Zero-point energy of singlet ClGeI with the exact kinetic energy

In singlet ClGeI, let ρ₁ and ρ₂ be the vectors from the central Ge to Cl and I, in units of 2.207 and 2.589 Å, and θ the angle between them. Put uᵢ = 1/|ρᵢ|, zᵢ = 1 − uᵢ and d = cos θ + 0.21. With the commonest isotopes and the centre of mass removed, in cm⁻¹,

H = −0.09897∇₁² − 0.01982∇₂² − (0.2164∇₁ + 0.1845∇₂)² + V₁ + V₂ + (0.09897u₁² + 0.01982u₂²)(164000d² + 42000d³) + W,
V₁ = 246000z₁² − 306000z₁³ + 10000000z₁⁶,
V₂ = 226000z₂² − 356000z₂³ + 30000000z₂⁶,
W = 57000z₁z₂ − 3800z₁u₁d − 1600z₂u₁d.

The potential was fitted to B3LYP/def2-TZVPP gradients near equilibrium, except for the sixth powers, which were added to keep each Vᵢ above most of its quadratic term. The rounded numbers define H. Bound the lowest of its levels E₀ ≤ E₁ ≤ … with zero angular momentum. All claims are about this model, not about experiment.

Bounds, including any figure marked "at least", are rounded outwards (lower ones down, upper ones up), and the coefficients of inequalities in the safe direction. Gaps and percentages come from the printed bounds.

Three steps lead to a solvable operator below H. The term with the sum of gradients is the central Ge atom's kinetic energy, which is nonnegative and is dropped. By Sturm's theorem V₁ ≥ 200000z₁² and V₂ ≥ 187000z₂². And completing squares, 57000z₁z₂ ≥ −19400z₁² − 41900z₂², −3800z₁u₁d ≥ −5220z₁² − 7000·0.09897u₁²d² and −1600z₂u₁d ≥ −924z₂² − 7000·0.09897u₁²d²; the bend on the other bond is lowered by the same 14000d², to match.

At zero angular momentum ψ depends only on the lengths ρᵢ and on c = cos θ, and on ρ₁ρ₂ψ each −∇ᵢ² acts as −∂²/∂ρᵢ² + uᵢ²L², with L² = −∂_c(1 − c²)∂_c. What is left therefore separates, since both bonds see the same angular operator L² + 150000d² + 42000d³. Its lowest levels λ are at least 377.81, 1133.53 and 1887.65, as found in Legendre polynomials with the potential among high degrees replaced by its minimum.

Each bond is then a Kratzer problem k(−∂²/∂ρ² + λu²) + Dz², with levels D(1 − g/n²) for g = D/k and n = v + ½ + √(g + λ + ¼), v = 0, 1, …. For Ge–Cl, k = 0.09897 and D = 200000 − 19400 − 5220 = 175380, so g ≈ 1772050 and the lowest has n − √g ≈ 0.641994 and an energy of at least 169.03. For Ge–I, k = 0.01982 and D = 187000 − 41900 − 924 = 144176, so g ≈ 7274270 and the lowest has n − √g ≈ 0.570086 and an energy of at least 60.92. Adding the two bonds' energies at the same λ, for quanta (v₁, v₂, angular), gives E₀ ≥ 229.95 from (0, 0, 0), E₁ ≥ 319.57 from (0, 0, 1), E₂ ≥ 336.74 from (0, 1, 0) and E₃ ≥ 408.92 from (0, 0, 2) (500 ms).

That bound on E₀ is 126.0 under the best upper bound below, or 35% of E₀. In the best trial state below (uncertified), the central atom's kinetic energy accounts for 71.7 of it, the lowered stretching curves for 26.8 and the cross terms for 20.4; the other 7.1 is gained by relaxing the state.

Temple's inequality needs a bound on E₁ above E₀ ≈ 356.0, and 319.57 is below it. Call the separable operator H₀. The levels of H₀ + t(H − H₀) rise with t, so a lower bound at one t holds at all larger t, and for H. If at some t a level's Ritz value is under the known bound on the next, Lehmann's method bounds that level and all lower ones from below. Starting from the separable state (0, 0, 2), with 520 functions (30 s):

t | known | Ritz value of the level beneath, at this t | new bounds
0.26 | E₃ ≥ 408.92 | 403.8 | E₂ ≥ 403.7
0.52 | E₂ ≥ 403.7 | 400.0 | E₁ ≥ 400

Now take ρ₁^1300.2 exp(−1299ρ₁) ρ₂^2049.3 exp(−2048ρ₂) (1 − cos θ)^177(1 + cos θ)^116 times a polynomial in ρ₁, ρ₂ and cos θ. All integrals are rational multiples of its norm (4.4 s). The Ritz energy ε is an upper bound, and with E₁ ≥ 400 and the variance σ², Temple's lower bound is ε − σ²/(400 − ε), provided that the denominator is positive.

degree | functions | ε | σ² | Temple's bound | gap/E₀
0 | 1 | 362.8 | 2755 | 288.7 | 21%
2 | 10 | 356.4 | 246.4 | 350.6 | 1.6%
4 | 35 | 356.00 | 15.88 | 355.63 | 0.10%
6 | 84 | 355.983 | 0.7847 | 355.964 | 0.0053%
8 | 165 | 355.98186 | 0.03318 | 355.98110 | 0.00021%
10 | 286 | 355.981836 | 0.001305 | 355.981805 | 8.7×10⁻⁶%

So 355.981805 ≤ E₀ ≤ 355.981836 for singlet ClGeI. The harmonic frequencies of this H are 377.719, 225.029 and 110.597, and half their sum, 356.6725, is too high by at least 0.69. The best state has ⟨z₁⟩ = 0.00157, ⟨z₂⟩ = 0.000914 and ⟨d⟩ = −0.00045, uncertified.

Gaps and ratios use the printed bounds unless stated. Intermediate decimals and uncertified values are each rounded from full precision, but the half sum and the gain from relaxing use the printed ones. The final lower bound is the row of degree 10.